Error bounds on the spatial extent of KO

KO has a bond of 2.35 Å, with z pointing from K to O. Ĥ is the Coulomb Hamiltonian of 5 electrons (22 more are frozen) in 12 orbitals: 8σ² 3π³ of Hartree–Fock (ROHF) in def2-TZVP, and the 9 virtual combinations with the largest summed exchange integrals with them. Its rounded integrals define a finite-basis problem, not the continuum one. Energies are in mEh, with totals counted from E(ROHF) = −673.997 Eh. The spin-averaged Fock levels are 8σ −327 (98% on O), 3π −317/−52, 4π 2089/2285, 9σ 2168, 10σ 2614, 5π 4362/4429, 11σ 4376 and 1δ 4419/4443. Percentages are uncertified weights of orbitals on atoms and, below, of vectors in excitations i → a of the ROHF determinant (only the largest are listed).

ψ is the lowest of 2145 ²B₂ states (in C₂v), and A is the spatial extent, Σr² over the 5 active electrons, about the centre of nuclear charge (in a₀²). Operators are projected on these states. Enclose ⟨A⟩ in ψ from the means E, a and standard deviations σ, Δ of Ĥ, A in trial states φ: configuration interaction truncated by excitation rank. A sharp floor under the second level may be used. Bounds are rounded outwards. Widths are taken from the printed bounds; other table entries, intermediate steps and diagnostics use unrounded values.

As an exception, ratios quoted in the text come from the printed numbers. Bounds on sin θ and the margin after ± are rounded up, and the worst-case cos θ down.

The one-electron matrix of A has the rounded eigenvalues 7.65, 8.23, 8.45, …, 14.78, 15.13, 17.99. Filling the unrounded ones from either end with 3 up spins and 2 down spins gives A₋ = 40.2 ≤ A ≤ A₊ = 81.1. Shell by shell, ROHF gives 2×12.415 (8σ) + 3×12.227 (3π) ≈ 61.51. The determinant's Δ² = 2×2.72² (3π → 5π) + 2×2.54² (8σ → 10σ) + 2×2.19² (8σ → 1δ) + 2×2.19² (8σ → 11σ) + 2.69² (3π → 5π) + 2×1.79² (3π → 4π) + … ≈ 8.16², and its σ² = 737² is 22% 8σ 3π → 4π 9σ, 15% 8σ 3π → 5π 1δ and 15% 3π² → 4π². The second ²B₂ level (87% 3π → 4π), rounded down, is β = 1624. A verified Cholesky factorization of Ĥ − β plus a rank-one term proves that only ψ lies below it (this step needs the whole matrix, and is not timed below).

Write ψ = φ cos θ + χ sin θ, with χ ⊥ φ. Any admixture of levels above β adds to the spread of φ's energy, so (Temple, Eckart) tan θ ≤ σ/(β − E), which for CIS is 736.9/(1624 + 0.2): at worst, sin θ = 0.4132 and cos θ = 0.9106. If B ⪰ 0 has mean b in φ, Cauchy–Schwarz gives ⟨B⟩ ≥ ⟨ψ|B|φ⟩²/b ≥ (b cos θ − Δ sin θ)²/b for a positive bracket (Weinhold). Here a = 61.51 and Δ = 8.162. For B = A − 40.2 the bracket is 21.31×0.9106 − 8.162×0.4132 = 16.03, so ⟨A⟩ ≥ 40.2 + 16.03²/21.31 ≈ 52.2. For B = 81.1 − A the bracket is 19.59×0.9106 − 8.162×0.4132 = 14.47, so ⟨A⟩ ≤ 81.1 − 14.47²/19.59 ≈ 70.5. Without Δ, the bound a ± (A₊ − A₋) sin θ = 61.51 ± 16.9 is 1.8 times as wide.

The same steps for each trial state, with the milliseconds taken to find it, give:
φ | dimension | ms | E | σ | a | Δ | sin θ ≤ | lower | upper
ROHF | 1 | <0.1 | 0.0 | 737 | 61.51 | 8.16 | 0.414 | 52.2 | 70.5
CIS | 15 | 0.3 | −0.2 | 737 | 61.51 | 8.16 | 0.414 | 52.2 | 70.5
CISD | 157 | 3 | −84.4 | 113 | 61.38 | 7.72 | 0.0662 | 60.2 | 62.5
CISDT | 735 | 70 | −85.0 | 81.1 | 61.40 | 7.72 | 0.0475 | 60.6 | 62.2
CISDTQ | 1675 | 710 | −85.7 | 11.0 | 61.39 | 7.71 | 0.00643 | 61.29 | 61.50

The ROHF value, 61.511, is first excluded by CISDTQ, and that proves that correlation in this space lowers ⟨A⟩ by 0.01 to 0.23 a₀². The width at CISDTQ is 178% of 0.118, the distance from ROHF's 61.511 to the uncertified true 61.393.

Diagonalization (uncertified) gives E₀ = −85.66 and ⟨A⟩ = 61.393, and locates the slack. For some of the trial states, the table compares the bound on sin θ that an exact E₀ would allow with the true value, and then shows what the error χ is made of and how much it changes ⟨A⟩:
φ | E − E₀ | Eckart's √((E − E₀)/(β − E₀)) | true sin θ | χ | unsigned cosine of χ and (A − a)φ | linear term, sin 2θ ⟨χ, Aφ⟩ | ⟨A⟩ − a
CIS | 85 | 0.23 | 0.12 | 98% doubles | 0.059 | −0.12 | −0.12
CISD | 1.2 | 0.027 | 0.012 | 49% quadruples | 0.11 | 0.019 | 0.018
CISDT | 0.64 | 0.020 | 0.0083 | 96% quadruples | 0.030 | −0.0038 | −0.0038
CISDTQ | 0.0097 | 0.0024 | 0.00091 | 99% 5-fold excitations | 0.014 | 0.00020 | 0.00019

At CISD, the bound on sin θ is 5.5 times the truth: it allows for an error only 1710 above E₀, while the root-mean-square excitation is 9780.

With CISDTQ's sin θ ≤ 0.00643, other observables are bounded too:
observable | range | ROHF | a | Δ | lower | upper
dipole moment μ_z, Σqz over all charges q, about the centre of nuclear charge (in D) | [−17.7, −2.4] | −9.652 | −9.665 | 2.88 | −9.703 | −9.628
quadrupole moment Θ_zz, ½Σq(3z² − r²) over all charges q, about the centre of nuclear charge (in ea₀²) | [−27.8, 9.9] | −7.59 | −7.61 | 7.02 | −7.70 | −7.51

Varying K–O, with new orbitals, CISDTQ gives:
K–O | β − E | σ | sin θ ≤ | range | a | Δ | lower | upper
2.00 Å | 1729 | 10.5 | 0.00609 | [29.5, 65.4] | 48.05 | 6.83 | 47.97 | 48.14
2.35 Å | 1710 | 11.0 | 0.00643 | [40.2, 81.1] | 61.39 | 7.71 | 61.29 | 61.50
2.70 Å | 1689 | 11.3 | 0.00668 | [53, 98.4] | 76.50 | 8.57 | 76.38 | 76.62
3.20 Å | 1636 | 11.5 | 0.00704 | [75.2, 127] | 101.73 | 9.83 | 101.59 | 101.88
3.80 Å | 1605 | 11.6 | 0.00721 | [107.3, 167.6] | 137.97 | 11.5 | 137.80 | 138.15

So ⟨A⟩ rises at each step from 2.00 Å to 3.80 Å.